Extended Bose–Hubbard model on the dimerized chain at filling 1

Each site of the infinite dimerized chain (odd and even bonds alternate) holds any number of bosons, n = b†b. A site has 1 odd bond and 1 even bond.
H = −Σ_odd K_ij − ¼ Σ_even K_ij + ½ Σ_odd n_i n_j + (1/8) Σ_even n_i n_j + Σ u_i, with K_ij = b_i†b_j + h.c. and u = ¾n(n − 1).
Bound e, the lowest energy per site at mean density ⟨n⟩ = 1.

Bounds and percentage ranges are rounded outwards (lower ends down, upper ends up). Gaps and other percentages come from the printed numbers.

Anderson's bound writes H as a sum of overlapping cluster Hamiltonians h, each at least its lowest level. Single bonds need no chemical potential here. Each h conserves N = Σ n, so small N can be diagonalized (levels at or near the minimum are rounded down, to certified floors). For the tail of large N, h is bounded by a sum of one-site floors, since ±K_ij ≤ n_i + n_j, and n_i n_j ≥ 0.
An odd bond has h = −K₁₂ + ½n₁n₂ + 0.8(u₁ + u₂). On |1, 1⟩, |2, 0⟩ (symmetrized) it is [1/2, −2; −2, 1.2]. For N = 0…4 the lowest levels are 0, −1, −1.1804, −0.527, 0.965. For whole n the floor is 0.6n² − 1.6n ≥ n − 2.8 on each end, so h ≥ N − 5.6, which is at least −0.6 from N = 5 on.
An even bond has 1/4 times the h of an odd bond.
So e ≥ 1/2 × (−1.1804) + 1/2 × (−0.2951) ≥ −0.738.

For the star of bonds around a site, let h be 0.65u − 0.27n at the centre, plus 0.34u − 0.07n − 0.5K + 0.25n n_centre for its odd neighbour, plus 0.01u + 0.04n − 0.125K + 0.0625n n_centre for its even neighbour. For N = 0…5 the lowest levels are 0, −0.693, −0.9239, −0.921, −0.878, −0.809, and none is below −0.718 from there to N = 20. For whole n the floor is 0.4875n² − 1.3825n ≥ 0.2n − 1.215 on the centre, 0.255n² − 0.825n ≥ 0.2n − 1.03 on one tip and 0.0075n² − 0.0925n ≥ 0.2n − 2.85 on one tip, so h ≥ 0.2N − 5.095, which is at least −0.895 from N = 21 on. The stars add up to H with u replaced by u − 0.3n, so e ≥ 0.3 − 0.9239 ≥ −0.624.

Trial states bound e from above. The best Gutzwiller product of one-site states that was found has probabilities P(0), P(1), … ≈ 0.248, 0.530, 0.198, 0.023, 0.001, <0.001, … with |⟨b⟩| = 0.95. From its unrounded amplitudes, on-site energy 0.412, neighbours' interaction 0.313 and hopping −1.124 give e ≤ −0.399. Products of clusters of 2 sites, holding all the odd bonds, give −0.534. Matrix-product states of bond dimension 2, 4, 8 and 12 give −0.531, −0.560, −0.563 and −0.564.

In the table, a cluster's bonds first have equal weights within a class, each with its share of its ends. Then each u, n, K_ij and n_i n_j gets its own weight. The chemical potential is optimized for every entry. Sectors up to the listed N are certified one by one, on symmetric states, which hold the lowest level by Perron–Frobenius. An asterisk means that the tail's floor is reached, so a higher N could do better. Gaps from the reweighted bounds to −0.564 are relative to T = 1.14, the size of the hopping energy in the matrix-product state.
clusters | sites | N ≤ | states in the largest sector | e ≥ (equal) | e ≥ (reweighted) | gap | seconds
bonds | 2, 2 | 24 | 13 | −0.738 | −0.738 | 15% | 0.2
stars | 3 | 16 | 153 | −0.635 | −0.622* | 5.1% | 0.7
4 consecutive sites | 4, 4 | 21 | 1012 | −0.617 | −0.602 | 3.3% | 3
5 consecutive sites | 5 | 26 | 27405 | −0.602 | −0.585* | 1.8% | 25
6 consecutive sites | 6, 6 | 23 | 49140 | −0.595 | −0.581* | 1.5% | 51
7 consecutive sites | 7 | 17 | 100947 | −0.602* | −0.584* | 1.8% | 67

For the 6 consecutive sites, leaving the weights of n, of u or of the bonds unoptimized gives −0.582, −0.589 or −0.592. With all weights free, also making equivalent sites agree on every P(n) up to n = 4 adds nothing visible. Thus −0.581 ≤ e ≤ −0.564, and the Gutzwiller bound is too high by 14% to 16% of T.

With the hopping scaled by s, using reweighted 4 consecutive sites:
s | e ≥ | Gutzwiller e ≤ | its largest |⟨b⟩|
1/4 | 0.199 | 0.305 | 0.52
1/2 | −0.037 | 0.126 | 0.86
3/4 | −0.312 (limited by the tail) | −0.125 | 0.92
5/4 | −0.898 | −0.685 | 0.96
3/2 | −1.198 | −0.977 | 0.97
2 | −1.805 | −1.574 | 0.98
As e is concave in s, the true hopping energy at s = 1 is at least (−1.805 + 0.564)/1 = −1.241 and at most (−0.564 + 0.037)/0.5 = −1.054.